Three-photon Rabi model with a Kerr term: bounds on ⟨a†a⟩

A doublet (σz = ±1, σ₊ = σ₋† = |↑⟩⟨↓|) couples to an untruncated oscillator a. In units of a's quantum,
H = a†a + 0.1σz + 0.05a†²a² + 0.02(a³ + a†³)(σ₊ + σ₋).
Enclose ⟨a†a⟩ in the lowest of the states that H connects to |1,↓⟩ (one quantum).

Bounds are rounded outwards (lower ones down, upper ones up), and pivots are rounded down. Widths come from the printed numbers.

a³σ₊ annihilates |1,↓⟩, and a†³σ₊ and a†³σ₋ alternately generate |1,↓⟩, |4,↑⟩, |7,↓⟩, |10,↑⟩, |13,↓⟩, …. In this chain d(n) = ⟨n|H|n⟩ and β(n) = ⟨n−1|H|n⟩², counting sites from 0.
|6j+1,↓⟩: d(2j) = (6j+1) − 0.1 + 0.05(6j+1)(6j) = 1.8j² + 6.3j + 0.9, β(2j) = 0.0004(6j+1)(6j)(6j−1).
|6j+4,↑⟩: d(2j+1) = (6j+4) + 0.1 + 0.05(6j+4)(6j+3) = 1.8j² + 8.1j + 4.7, β(2j+1) = 0.0004(6j+4)(6j+3)(6j+2).
Thus d = 0.9, 4.7, 9, 14.6, 20.7, 28.1, 36, 45.2, … and β = 0, 0.0096, 0.084, 0.288, 0.6864, 1.344, 2.3256, 3.696, ….

The lowest state is a trial state for H + εa†a, whose lowest level therefore obeys E(ε) ≤ E(0) + ε⟨a†a⟩. So E(0) is needed from above, and E(±ε) from below. The state ψ = (100, −3) has Σψ² = 10009 and Σdψ² = 9000 + 42.3 = 9042.3, and the links subtract 2(300√0.0096) ≥ 58.7, so ⟨H⟩ ≤ (9042.3 − 58.7)/10009 ≤ 0.8976. Its own value of a†a, (10000 + 36)/10009 ≈ 1.00, is no bound.

For ε = 0.05, d(2j) = 1.8j² + 6.6j + 0.95 and d(2j+1) = 1.8j² + 8.4j + 4.9. For any weight q > 0, a link can lower the energy by at most qψ(n)² + (β/q)ψ(n−1)², by a completed square. So H ≥ diag R, with R(n) = d(n) − q(n) − β(n+1)/q(n+1) and q(0) = 0. The weights q(2j) = 0.05(6j+1)(6j) and q(2j+1) = 0.05(6j+4)(6j+3) give
R(2j) = 1.8j² + 6.6j + 0.95 − 0.05(6j+1)(6j) − 0.008(6j+2) = 6.252j + 0.934,
R(2j+1) = 1.8j² + 8.4j + 4.9 − 0.05(6j+4)(6j+3) − 0.008(6j+5) = 6.252j + 4.26.
Beyond site 3, R(n) ≥ R(4) = 13.438 ≥ x = 0.9474, so there the pivots of H − x, eliminated inwards by p(n) = d(n) − x − β(n+1)/p(n+1), are at least q(n). From q(4) = 7.8, rounding down:
p(3): 14.1526 − 0.6864/7.8 → 14.0646
p(2): 8.4026 − 0.288/14.0646 → 8.3821
p(1): 3.9526 − 0.084/8.3821 → 3.9425
p(0): 0.0026 − 0.0096/3.9425 → 0.0001
All are positive, so E(0.05) ≥ 0.9474.

For ε = −0.05, d(2j) = 1.8j² + 6j + 0.85 and d(2j+1) = 1.8j² + 7.8j + 4.5. The same q gives R(2j) = 5.652j + 0.834 and R(2j+1) = 5.652j + 3.86. Beyond site 3, R(n) ≥ R(4) = 12.138 ≥ x = 0.8472, and from q(4) = 7.8:
p(3): 13.2528 − 0.6864/7.8 → 13.1648
p(2): 7.8028 − 0.288/13.1648 → 7.7809
p(1): 3.6528 − 0.084/7.7809 → 3.642
p(0): 0.0028 − 0.0096/3.642 → 0.0001
So E(−0.05) ≥ 0.8472.

Hence ⟨a†a⟩ ≥ (0.9474 − 0.8976)/0.05 = 0.996 (which is trivial) and ⟨a†a⟩ ≤ (0.8976 − 0.8472)/0.05 = 1.008. With more digits in the energies, and ⟨a†a⟩ ≈ 1.00 as the scale:
last site kept | ε | lower | upper | width/⟨a†a⟩
1 | ±0.1 | 1.00161 | 1.00248 | 8.7e-4
1 | ±0.01 | 0.9993 | 1.0048 | 0.0055
1 | ±0.001 | 0.975 | 1.029 | 0.054
3 | ±0.1 | 1.00185 | 1.00218 | 3.3e-4
3 | ±0.01 | 1.001990 | 1.002023 | 3.3e-5
3 | ±0.001 | 1.0020047 | 1.0020084 | 3.7e-6
5 | ±0.1 | 1.00185 | 1.00218 | 3.3e-4
5 | ±0.01 | 1.001990 | 1.002023 | 3.3e-5
5 | ±0.001 | 1.0020049 | 1.0020083 | 3.4e-6

The curvature −E″(0) ≈ 0.0032 adds about 0.0032|ε| to the width at small ε, while errors in the energies are divided by |ε|. From the row with last site 5 and ε = ±0.001, 1.0020049 ≤ ⟨a†a⟩ ≤ 1.0020083.